Inner projections for two electrons on a sphere

Two electrons on the surface of a sphere in ℝ³ have H = −½(∇₁² + ∇₂²) + V, with V = 0.3/r along the chord r, for unit radius. For a radius of 0.3 bohr the energy is E/0.09 hartree. E is the second level of symmetry ¹P°, whose states are functions of r times z₁ + z₂.

Bounds are rounded outwards (lower ones down, upper ones up). Gaps come from the printed numbers.

Write the state as f(r) times the free state with orbital momenta 0 and 1. On f, H = 1 + K + V, and means ⟨…⟩ have the weight r(4 − r²) on [0, 2]. Here Krᵏ = ¼k(k + 4) rᵏ − k² rᵏ⁻², so Kr = −1/r + (5/4)r and Kr² = −4 + 3r². Its levels are 0, 3, 8, 15, … ⟨Krᵏ⟩ = 0 and ⟨r⟩ = 16/15 give ⟨r⁻¹⟩ = 4/3, ⟨r²⟩ = 4/3, ⟨r³⟩ = 64/35, ⟨r⁴⟩ = 8/3 and ⟨r⁵⟩ = 256/63.

Schwarz's inequality gives V ≥ |g⟩⟨g|/⟨g²/V⟩ for any g. Choosing g = (K − ε)f makes this weaker repulsion solvable: it lifts as many of K's levels above ε as the quadratic form G = ⟨fg⟩ + ⟨g²/V⟩ has negative directions. Try f = 1 − (3/4)r², with Kf = 3 − (9/4)r² and 1/V = r/0.3:
⟨f²⟩ = ⟨1 − (3/2)r² + (9/16)r⁴⟩ = 1 − 2 + 3/2 = 1/2
⟨rf²⟩ = ⟨r − (3/2)r³ + (9/16)r⁵⟩ = 16/15 − 96/35 + 16/7 = 64/105.
So G = (128/63)(ε − 3)² − (1/2)(ε − 3), negative from 3.000 to 3.246. Hence E − 1 ≥ 3.246.

At ε = 3.429, one of two levels must be lifted:
f = 1 + 0.3954r − 1.027r²
g = −0.3954/r + 0.679 − 0.8615766r + 0.440583r²
⟨fg⟩ ≈ ⟨−0.3954/r + 0.52265884 − 0.1870242r − 0.59741739r² + 1.0590457r³ − 0.45247874r⁴⟩ ≈ −0.270659
⟨g²/V⟩ ≈ ⟨0.5211372/r − 1.789844 + 3.8079193r − 5.0614469r² + 4.4687532r³ − 2.53064r⁴ + 0.6470446r⁵⟩ ≈ 0.270512.
G ≈ −0.000147 < 0, so E − 1 ≥ 3.429. Bazley's projection on 2, 3, 4, 8 and 16 of K's eigenfunctions gives 3.291, 3.348, 3.374, 3.411 and 3.429.

Building f from the first n of 1, r, r², …, with Rayleigh–Ritz in the same, encloses E − 1. Gaps are relative to V's shift of this level, about 0.449.
n | lower | upper | gap | time
3 | 3.429 | 3.450 | 4.7% | 20 ms
4 | 3.44826 | 3.44854 | 0.062% | 20 ms
6 | 3.44852529 | 3.44852547 | 4.0×10⁻⁵% | 20 ms
8 | 3.44852546722 | 3.44852546742 | 4.5×10⁻⁸% | 30 ms
So 4.44852546722 ≤ E ≤ 4.44852546742.